A Delsarte–Yudin test of the axes through a Reed–Solomon code of length 9 and dimension 2 over GF(11) as a ground state of 1/r⁴ on ℝP⁸⁹

N = 121 undirected axes in ℝ⁹⁰ act as classical particles. Two at an angle θ have the distance r = sin θ. The energy E sums 1/r⁴ over all 7260 pairs, and E₀ is its minimum. The candidate is the axes through the values of all polynomials of degree below 2 over GF(11) at 9 fixed points, with each symbol replaced by a vertex of a regular simplex in ℝ¹⁰ centred at 0 and the whole vector normalized.

Bounds are rounded outwards (lower ones down, upper ones up). Unlike other decimals, differences from a bound (also as percentages) use its printed value.

Words that differ in w places have the inner product 1 − (11/90)w. Any 2 symbols determine a word, so inclusion–exclusion counts its partners as 90 at w = 8, 30 at w = 9. For axes these inner products are squared.

With t = cos²θ, a pair has f(t) = 1/(1 − t)². The zonal polynomials of ℝP⁸⁹ are P₁ = (90t − 1)/89, P₂ = (8648t² − 552t + 3)/8099, P₃ = (294784t³ − 45120t² + 1410t − 5)/251069, … Decimals are calculated from unrounded values, and then rounded.
t | partners n | f | P₁ | P₂ | P₃
1/2025 | 90 | 1.0009884 | −43/4005 | 0.00033702 | −1.7185×10⁻⁵
1/100 | 30 | 10000/9801 | −1/890 | −0.00020437 | 1.9448×10⁻⁵
So E/N = ½ Σ n f = 60.34904. The candidate's structure factors S_k = 1 + Σ n P_k are S₁ = 0, S₂ = 1.0242, S₃ = 0.99904, so it's a 1-design. Any configuration's S_k are sums of squares, and for h = Σ c_k P_k,
2E/N = 121c₀ − h(1) + Σ n (f − h) + Σ_(k≥1) c_k S_k.
A bound needs h ≤ f and c₁, c₂, … ≥ 0.

Interpolating f at its own 1/2025, 1/2025, 1/100, 1/100 gives Newton coefficients 1.0009884, 2.0029659, 3.0445104, 4.1068918, and h = 1.0233881 + 2.1873535 P₁ + 3.3976758 P₂ + 3.4978602 P₃. It proves E₀/N ≥ 56.861, and misses the candidate by (c₂S₂ + c₃S₃)/2 ≈ 3.49.

With S₁ = 0 the 120 partners have the mean t = 31/10800, so Jensen's inequality suggests a tangent nearby. At t = 1/348, f = 121104/120409 and f′ = 2.0173409, so the tangent is h = 1.0223899 + 1.994926 P₁. The slack f − h = (121104/41781923)(t − 1/348)²(1043 − 696t)/(1 − t)² is nonnegative on [0, 1). Hence E₀/N ≥ (121c₀ − h(1))/2 ≈ (121 × 1.0223899 − 363312/120409)/2, and
60.34593 ≤ E₀/N ≤ 60.34904.

These bounds differ by 0.00311, which is 0.30% of the 1.05 saved over random positions. Of the slack, 24.8% comes from t = 1/2025 and 75.2% from t = 1/100.